The saturation field of the spin-½ Heisenberg J₁–J₂ chain

Each site n ∈ ℤ has a spin Sₙ of length ½ (ħ = 1), and

H = H₀ − h Sᶻ_total, with H₀ = Σₙ [Sₙ·Sₙ₊₁ + Sₙ·Sₙ₊₂].

Bracket h_sat, the least h at which the polarized state is a ground state.

Upper bounds are rounded up, after adding a tiny safety margin.

The polarized state has ⟨H₀⟩ = 0.5 per site. A magnon (one spin lowered by a step) of momentum k costs h + T(k), with T(k) = −2 + cos k + cos 2k.

With u = cos k, h + T = h + 2u² + u − 3. This is h at k = 0 and h − 2 at k = π. Over all k, the largest root in h occurs at cos k = −1/4. Below it a magnon lowers the energy, so h_sat ≥ h₁ = 3.125, where h + T = 2(u + 0.25)².

For each spin let ν = ½ − Sᶻ and β = S⁺. Then, summing the quadratic form over sites, H = const + β†(h + T)β + V, with

V = Σₙ [νₙνₙ₊₁ + νₙνₙ₊₂].

At h = 3.125, with |A|² = A†A, β†(h + T)β = Σₙ [(1/8) |2S⁺ₙ + S⁺ₙ₊₁ + 2S⁺ₙ₊₂|²]. Every part is nonnegative at h₁, so h_sat = h₁ exactly.

For comparison, H is the sum of the translates of

K = (1/2) (S₁·S₂ + S₂·S₃) + S₁·S₃ − h[(1/3) (Sᶻ₁ + Sᶻ₂ + Sᶻ₃)],

whose polarized state lies below all its states with 1, 2 and 3 magnons beyond h ≈ 3.75000, 1.875 and 0.000, so h_sat ≤ 3.75001. Adding to K the best terms that cancel between translates gives 3.12501.

With coupling g on Sₙ·Sₙ₊₂, the cluster S₁…S₅ confirms each h₁ as h_sat to 0.00001:

g | h₁ | reached at
−1 | 2 | k = π
0.25 | 2 | k = π
0.5 | 2.25 | cos k = −1/2
1.5 | 49/12 | cos k = −1/6
2 | 5.0625 | cos k = −1/8
3 | 169/24 ≈ 7.0417 | cos k = −1/12